Is there a gap in a qutrit chain with the moves 01 ↔ 02, 11 ↔ 12 and 21 ↔ 22?

Each site of an infinite chain has the states |0⟩, |1⟩, |2⟩, and H = Σhᵢ, where hᵢ acts on 2 consecutive sites as P₁ + P₂ + P₃ + (1/2)P₄, with orthogonal projectors on
P₁: |01⟩ − |02⟩
P₂: 3|11⟩ − 2|12⟩
P₃: |21⟩ − 2|22⟩
P₄: the span of |10⟩, |20⟩
Bound Δ, the infimum of the positive spectrum over all finite defects and domain walls between zero-energy states.

All bounds are rounded outwards (lower ones down, upper ones up). The percentage width comes from the printed bounds, as does the percentage after “at least”, which is rounded down.

The moves conserve the count N(1) + N(2). Up to period 3, the repeating pattern on which no term acts is 0.

Upper bounds. H maps a finite defect in such patterns only to other shapes and positions of it, and any positive level among these is at least Δ. A search of hundreds of defects for low levels gave these examples:
- …000 101 000…, …000 201 000…, …000 102 000… and …000 202 000… form a closed class, which stays in place. On it 2H = [[4,−1,−1,0], [−1,4,0,−1], [−1,0,4,−1], [0,−1,−1,4]]. Here the lowest level is 1.
- …000 11 000…, …000 21 000…, …000 12 000… and …000 22 000… form a closed class, which stays in place. On it 130H = [[220,−65,−60,0], [−65,156,0,−52], [−60,0,170,−65], [0,−52,−65,234]]. Here the lowest level is at most 0.5336, a root of 1040x⁴ − 6240x³ + 13000x² − 10920x + 2989.
- …000 1 000… and …000 2 000… form a closed class, which stays in place. On it 2H = [[2,−1], [−1,2]]. Here the lowest level is 1/2.

On 3 sites, h₁+h₂ splits the strings on which it acts into connected classes:
001 002: [[1,−1], [−1,1]]/2, eigenvalues 0, 1
010 020 (and 4 more with this spectrum): [[2,−1], [−1,2]]/2, eigenvalues 1/2, 3/2
011 012 021 022: [[155,−60,−65,0], [−60,105,0,−65], [−65,0,91,−52], [0,−65,−52,169]]/130, characteristic polynomial 65x⁴ − 260x³ + 325x² − 130x + 4, eigenvalues 0.0335, 0.743, 1.26, 1.97
100 (and 1 more with this spectrum): 1/2
111 112 121 122: [[90,−30,−30,0], [−30,65,0,−30], [−30,0,33,−26], [0,−30,−26,72]]/65, characteristic polynomial 10985x⁴ − 43940x³ + 54925x² − 21970x + 576, eigenvalues 0.0282, 0.764, 1.24, 1.97
211 212 221 222: [[58,−30,−26,0], [−30,33,0,−26], [−26,0,65,−26], [0,−26,−26,104]]/65, characteristic polynomial 1625x⁴ − 6500x³ + 8125x² − 3250x + 64, eigenvalues 0.0208, 0.797, 1.20, 1.98

Lower bounds. Let εₘ be the least nonzero level of m consecutive terms with open ends. Terms more than 1 apart commute, so their products are ≥ 0, and ‖h‖ ≤ 1. Squaring the block and adding its translates, as Knabe did, then gives Δ ≥ (mεₘ − 1)/(m − 1), which no length below makes positive. More flexibly, a semidefinite program makes Σᵢⱼhᵢhⱼ/(m − |i − j|) − γΣhᵢ/m + Y⊗1 − 1⊗Y ≥ 0 on the block, where Y acts on the excited states of m − 1 terms, within each class of strings that they connect. Over all translates Y cancels and only distant products are missing, so H² ≥ γH and Δ ≥ γ.
m | largest matrix | εₘ ≥ | in the class of | unknowns in Y | γ | seconds
2 | 4 | 0.0207 | 211 | 5 | fails (≈ −0.95) | 0.03
3 | 8 | 0.0335 | 0011 | 48 | 0.127 | 0.1
4 | 16 | 0.0335 | 00011 | 225 | 0.185 | 0.3
5 | 32 | 0.0335 | 000011 | 1056 | 0.244 | 0.9
6 | 64 | 0.0335 | 0000011 | 5049 | 0.303 | 26
7 | 128 | 0.0335 | 00000011 | – | not run | 0.4

What mattered at m = 5. Each version of that inequality is limited by a worst block state (uncertified), whose products at distance 0, 1, … add up to about the best γ, in units of its energy. With Y = 0 it has ≈0, ≈0, ≈0, 50, 50% of its energy on successive terms, whereas Y forces equal shares.
version | % of its energy in the leading parts of h | products by distance | γ
Y = 0 | P₁: 50, P₂: 25, P₃: 25 | 1.000, −1.208, ≈0, ≈0, ≈0 | none
no products beyond distance 1 | P₂: 53, P₃: 47 | 1.0000, −0.9042 | 0.0958
full | P₂: 54, P₃: 46 | 1.000, −0.892, 0.041, 0.062, 0.034 | 0.244

So 0.303 ≤ Δ ≤ 1/2, a width of 39% of the upper bound. The level ε₇ ≤ 0.0336, with ≈0, ≈0, ≈0, ≈0, ≈0, 50, 50% of its energy on successive terms, lies at least 88% below Δ: the ends put it inside the bulk gap.